Moment hierarchy for a compass-type model on the Union Jack lattice, K = (−1, −1)

Spins 1/2 with Pauli matrices σ = (X, Y, Z) sit on the infinite Union Jack lattice (the dual of the tiling 4.8²). Its 2D cell has two sites (A, B), and A(1,0) is A shifted by (1,0) cells. Each cell's six bonds form two symmetry classes:
class 1, K₁ = −1: x-bonds A–A(1,0), A–A(0,1) (making a connected net)
class 2, K₂ = −1: y-bonds A–B, A–B(−1,1); z-bonds A–B(−1,0), A–B(0,1) (making a connected net)
H = Σ K σᵞᵢσᵞⱼ counts each bond once. Here γ is the bond's own axis. Bound the ground-state energy per site, e.

Bounds and proved ranges are rounded outwards (lower ends down, upper ends up), and a tiny safety margin can shift even round values. Gaps and percentages come from the printed numbers.

Let k₁, k₂ be the means of ⟨σᵞσᵞ⟩ over each class. Then e = −k₁ − 2k₂. A symmetry that permutes the bonds' axes permutes X, Y and Z with them, by a rotation that includes time reversal if the permutation is odd. Squares give a first bound. Products are symmetrized, so that anticommuting strings cancel, and a string outside H is bounded by ±1.
Call A site 0 and A(1,0), A(−1,0), A(0,1), A(0,−1), B, B(−1,1), B(−1,0), B(0,1) sites 1 to 8, with T₁ = X₀X₁+X₀X₂+X₀X₃+X₀X₄ and T₂ = Y₀Y₅+Y₀Y₆+Z₀Z₇+Z₀Z₈. For V = −3.5 + 0.5 T₁ + T₂,
  0 ≤ V² = 12.25 − 3.5 T₁ − 7T₂ + 0.25 T₁² + T₁T₂ + T₂².
On average T₁ = 4k₁, T₂ = 4k₂, T₁² ≤ 16, T₁T₂ = 0 and T₂² ≤ 8, so −14k₁ − 28k₂ ≥ −24.25.
Multiplying by 1/14 gives e ≥ −1.7322.

Any state bounds e from above. These repeat a unit along the given cell vectors, perhaps with commuting or disjoint gates on top, so that interval arithmetic can evaluate them on the infinite lattice.
optimized unit | repeated by | e ≤
two unentangled spins | (1,0) (0,1) | −1.25 + 10⁻⁶
two spins with 6 commuting gates exp(−iθSᶻSᶻ), one a bond, in local axes | (1,0) (0,1) | −1.3532
one 14-site cluster | (3,−1) (1,2) | −1.3370
one 14-site cluster joined by two 4-site and one 3-site gate | (3,−1) (1,2) | −1.3610

The matrix ⟨P†Q⟩ over any list of operators is positive semidefinite in every state. A ground state averaged over symmetries keeps its energy, so entries can be equated under translations and 8 point operations, and many vanish or coincide by spin symmetries and time reversal. Optimizing over the remaining entries, or moments, is a semidefinite program, whose dual certificate is verified in interval arithmetic. Lists are centred on A and B, with 1 included, and reach is the sum of an operator's sites' distances from the centre, in bonds. For example, with A, A(1,0), B, B(−1,0) as sites 0 to 3, the matrix's real part includes
P \ Q | X₀ | X₁ | iY₀Z₃ | iZ₀Y₂
X₀ | 1 | k₁ | −k₂ | k₂
X₁ | k₁ | 1 | 0 | 0
iY₀Z₃ | −k₂ | 0 | 1 | 0
iZ₀Y₂ | k₂ | 0 | 0 | 1

rung | operators added (how many at each centre) | moments | e ≥ | relative gap to −1.3610 | uncertified k₁, k₂ | seconds
1 | X, Y, Z to reach 1 (27+15); H's own bond strings to reach 1 (8+4) | 12 | −1.7321 | 27% | 0.58, 0.58 | <0.1
2 | X, Y, Z to reach 2 (75+63); H's own bond strings to reach 5 (96+84) | 180 | −1.7321 | 27% | 0.58, 0.58 | 0.2
3 | other Pauli strings on bonds to reach 2 (128+64) | 270 | −1.5180 | 12% | 0.59, 0.47 | 0.3
4 | products of spins two steps apart to reach 2 (324+162) | 1209 | −1.4845 | 9.1% | 0.56, 0.46 | 2
5 | three-spin products to reach 2 (756+162) | 1209 | −1.4463 | 6.3% | 0.56, 0.44 | 3
6 | X, Y, Z to reach 4 (243+231); H's own bond strings to reach 8 (208+200); other Pauli strings on bonds to reach 4 (448+384); products of spins two steps apart to reach 3 (684+450) | 6862 | −1.4226 | 4.5% | 0.58, 0.42 | 110
Three-spin products live on connected triples.

Starting from rung 5's −1.4463, each group of operators is either dropped or extended by one shell, and the extensions' gains were used to choose rung 6:
operators | e ≥ if dropped | next reach (how many) | moments | e ≥ if extended
X, Y, Z | −1.4463 | 3 (147+135) | 1993 | −1.4391
H's own bond strings | −1.4632 | 6 (120+112) | 1362 | −1.4450
other Pauli strings on bonds | −1.4470 | 3 (320+224) | 1850 | −1.4423
products of spins two steps apart | −1.4611 | 3 (684+450) | 2755 | −1.4385
three-spin products | −1.4845 | not run | – | –
Dropping three-spin products costs most, 0.0382 or 45% of that rung's gap. Of the extensions that were run, that of products of spins two steps apart gains most, 0.0078 or 9.1% of that rung's gap. Adding other Pauli strings on bonds gained 0.2141 at first, but only 0.0007 of that is lost by dropping them now.

Rung 6 raises the −1.7322 worked out above to −1.4226, with a separate certificate that isn't printed. So −1.4226 ≤ e ≤ −1.3610, which is 0.1110 to 0.1726 below the unentangled state's −1.25. Diagonalizing 16 sites with periods (2,2) (2,−2) gives an uncertified −1.4092. Minimizing and maximizing a mean under rung 5 and e ≤ −1.3610 bounds it too.
symmetry-averaged mean | rung 6, uncertified | best trial state | proved range
k₁ | 0.585 | 0.673 | 0.211 to 0.853
k₂ | 0.419 | 0.344 | 0.254 to 0.575

At other values of K₂, rung 5 and a state with commuting gates, its repeating unit and angles chosen afresh for each row, give these bounds, beside the rung's uncertified means:
K₂ | e ≥ | e ≤ | relative gap | k₁ | k₂
−1.75 | −2.2265 | −2.0242 | 10% | 0.26 | 0.56
−1.5 | −1.9497 | −1.7634 | 11% | 0.32 | 0.54
−1.25 | −1.6858 | −1.5401 | 9.5% | 0.41 | 0.51
−0.75 | −1.2495 | −1.2031 | 3.9% | 0.74 | 0.34
−0.5 | −1.1089 | −1.0920 | 1.5% | 0.89 | 0.22
0 | −1.0001 | −0.9999 | 0.020% | 1.00 | 0.00